Temple and Schur bounds for V₅ as a fan of 3 triangles

Sites 1, 3, 4, 5 are V⁴⁺ (s = 1/2); site 2 is V³⁺ (s = 1). H = Σ J Sᵢ·Sⱼ over 7 bonds (model values, cm⁻¹):
J = 200 on 3–5
J = 60 on 2–3
J = 50 on 1–2
J = 40 on 3–4
J = 20 on 1–5, 2–5
J = 16 on 4–5
Bound E(S), the lowest energy of total spin S, and find the ground state's spin.

Bounds are rounded outwards (lower ones down, upper ones up), and the terms of Schur's sum are rounded up. Errors and differences come from the printed numbers.

With S(…) summing spins, H is H₀ = 50 S₁·S₂ + 200 S₃·S₅ + 20 S(1,2,4)·S(3,5) plus V = −20 S₁·S₃ + 40 S₂·S₃ + 20 S₃·S₄ − 4 S₄·S₅. If S(1,2), S(1,2,4) and S(3,5) have spins a, b and c, H₀ has Kambe's levels ε = 25 a(a+1) − 10 b(b+1) + 90 c(c+1) + 10 S(S+1) − 218.75. Piece by piece,
  20 S₃·S(2,4) ≥ −20×(1/2)×(3/2 + 1) = −25
  −20 S₁·S₃ ≥ −20×(1/2)×(1/2) = −5
  20 S₂·S₃ ≥ −20×(1/2)×(1 + 1) = −20
  −4 S₄·S₅ ≥ −4×(1/2)×(1/2) = −1
Pairs in several pieces get their full J: 2×20 = 40 on 2–3. So V ≥ −25 − 5 − 20 − 1 = −51.

By Weyl, a sector's nth level is at least its nth ε − 51; ρ is this bound for n = 2. Its first Kambe state has ⟨H⟩ = η ≥ E, where each bond of V adds J × projection factors × the dot product of the groups it joins. V's squared elements w to other states follow from 6j symbols, and only nonzero ones are listed. Temple gives E ≥ η − Σw/(ρ − η) if η < ρ. The Schur complement gives E ≥ L if L < ρ and Σ w/(ε − 51 − L) ≤ η − L.

S = 0, 3 multiplets: (a, b, c) = (1/2, 0, 0) at ε = −200, (1/2, 1, 1) at −40, (3/2, 1, 1) at 35.
  η = −200 + 0 + 0 + 0 + 0 = −200, and ρ = −91.
  To (1/2, 1, 1) at −40: w = (−20 − 4×40 + 3×20 + 3×4)²×1/48 = 243
  To (3/2, 1, 1) at 35: w = (−20 − 40)²×1/6 = 600
  Temple: E ≥ −200 − 843/109 ≥ −207.74.
  Schur: L = −205.3 works, as 243/114.3 + 600/189.3 ≤ 2.126 + 3.17 = 5.296 ≤ 5.3.

S = 1, 6 multiplets: (a, b, c) = (1/2, 1, 0) at ε = −200, (3/2, 1, 0) at −125, (1/2, 1, 1) at −20, (1/2, 0, 1) at 0, …
  η = −200 + 0 + 0 + 0 + 0 = −200, and ρ = −176.
  To (1/2, 1, 1) at −20: w = (−20 − 4×40 − 3×20 − 3×4)²×1/72 = 882
  To (1/2, 0, 1) at 0: w = (−20 − 4×40 + 3×20 + 3×4)²×1/144 = 81
  To (3/2, 2, 1) at 15: w = (−20 − 40)²×5/36 = 500
  To (3/2, 1, 1) at 55: w = (−20 − 40)²×1/36 = 100
  Temple: E ≥ −200 − 1563/24 ≥ −265.13, worse than Weyl's −251.
  Schur: L = −210.19 works, as 882/139.19 + 81/159.19 + 500/174.19 + 100/214.19 ≤ 6.337 + 0.509 + 2.871 + 0.467 = 10.184 ≤ 10.19.

Diagonalization certifies −204.312 ≤ E(0) ≤ −204.311. Errors from that upper end, relative to η − E ≈ −200 + 204.311 = 4.311, with Schur and Ritz keeping the lowest Kambe states exactly:
  Weyl: ≥ −251 (1083%)
  Temple: ≥ −207.74 (80%)
  1 state: ≥ −205.3 (23%), ≤ −200 (100%)
  2 states: ≥ −204.69 (8.8%), ≤ −201.96 (55%)

For other spins Weyl gives E(2) ≥ −176 from (3/2, 2, 0), E(3) ≥ 64 from (3/2, 2, 1). That leaves S = 0 and 1 open. With every sector diagonalized, E(1) ≤ −208.293 and any other spin has E ≥ −204.312, so 1 is lowest, by at least 3.981 cm⁻¹.